An electron in a disc with a magnetic field and a Robin wall: local-energy bounds

In effective atomic units, H = ½(−i∇ + A)² acts in the 2D continuum region r < 1.5, with ∂ψ/∂r = 0.25ψ at r = 1.5. The vector potential A_φ = ½r describes a uniform field B = 1. States go as e^(imφ). Bound E, the lowest level with m = 1, from both sides. Levels are counted within that sector.

Bounds, including intermediate ones, are rounded outwards (lower ones down, upper ones up). Gaps and shortfalls come from the printed numbers.

Here ½(m/r + A_φ)² = 0.5/r² + 0.5 + 0.125r². Since 0.5 + 0.125r² ≥ 0.5, and the lowest level without it is at least 0.5007, E ≥ 1.000.

Put r = 1.5x and write the radial function as r f(x). On 0 < x < 1,
  Hf = [−64x f″ − 192f′ + (144x + 81x³)f]/(288x).
The boundary condition is f′(1) = −(5/8)f(1). If f > 0 inside, E lies between the extremes of the local energy e = Hf/f (Barta). For e to stay finite, f needs f′(0) = 0.

For f = a₀ + a₁x + a₂x² that means a₁ = 0 and 5a₀ + 13a₁ + 21a₂ = 0, so f = 21 − 5x². Then e = (5584 + 981x² − 405x⁴)/(6048 − 1440x²), which is least at x = 0 and greatest at x = 1, so 349/378 ≤ E ≤ 385/288.

Degree 3 allows:
  f = 34 − 15x² + 5x³,
  f′ = −30x + 15x²,
  f″ = −30 + 30x,
  288x·Hf = 12576x − 4800x² + 594x³ + 720x⁴ − 1215x⁵ + 405x⁶,
  e = (4192 − 1600x + 198x² + 240x³ − 405x⁴ + 135x⁵)/(3264 − 1440x² + 480x³).
Expand both polynomials in x^j(1 − x)^(5 − j):
j | numerator | denominator | ratio
0 | 4192 | 3264 | 1.284
1 | 19360 | 16320 | 1.186
2 | 35718 | 31200 | 1.145
3 | 33154 | 28800 | 1.151
4 | 15229 | 12960 | 1.175
5 | 2760 | 2304 | 1.198
The denominators are positive, so f has no other zero and e is a weighted mean of the ratios. Rows 2 and 0, rounded outwards, prove 1.144 ≤ E ≤ 1.285.

Degree 5 does better:
  f = 34 − 13x² + 4x⁴ − x⁵,
  f′ = −26x + 16x³ − 5x⁴,
  f″ = −26 + 48x² − 20x³,
  288x·Hf = 11552x − 5262x³ + 2240x⁴ − 477x⁵ − 144x⁶ + 324x⁷ − 81x⁸,
  e = (11552 − 5262x² + 2240x³ − 477x⁴ − 144x⁵ + 324x⁶ − 81x⁷)/(9792 − 3744x² + 1152x⁴ − 288x⁵).
Expand both polynomials in x^j(1 − x)^(7 − j):
j | numerator | denominator | ratio
0 | 11552 | 9792 | 1.17974
1 | 80864 | 68544 | 1.17974
2 | 237330 | 201888 | 1.17555
3 | 380250 | 324000 | 1.17361
4 | 360183 | 306432 | 1.17541
5 | 201837 | 171360 | 1.17785
6 | 62119 | 52704 | 1.17864
7 | 8152 | 6912 | 1.17940
Rows 3 and 0 prove 1.17361 ≤ E ≤ 1.17974. Subdivision sharpens that to 1.17573 ≤ E ≤ 1.17974, with e least near x = 0.47.

The next level in the sector is Δ ≈ 5.56 higher. Polynomials fitted to flatten e about a numerical solution's energy, checked exactly, give:
degree | lower | upper | gap/Δ | seconds
4 | 1.166 | 1.187 | 0.0038 | 0.006
6 | 1.17763 | 1.17799 | 6.5e-5 | 0.01
8 | 1.1778025 | 1.1778064 | 7.0e-7 | 0.02

At E ≈ 1.178 the eigenfunction's series begins 1 − 0.381x² + 0.101x⁴, and f/34 begins 1 − 0.382x² + 0.118x⁴ − 0.0294x⁵. The printed f of degree 5 has ⟨r⟩ ≈ 1.159, against 1.158 for the eigenfunction (both uncertified). Its bounds are 7.2e-4 Δ apart, while its mean energy is only 3.6e-8 Δ above E (from unrounded values). The comparison bound falls short of the best upper bound by 0.032 Δ (potential's minimum).

Local-energy bounds on the same level as the outer wall moves:
outer wall's r | lower | upper
1.05 | 1.7699 | 1.7700
1.35 | 1.2944 | 1.2945
1.5 | 1.1778 | 1.1779
1.95 | 1.0472 | 1.0473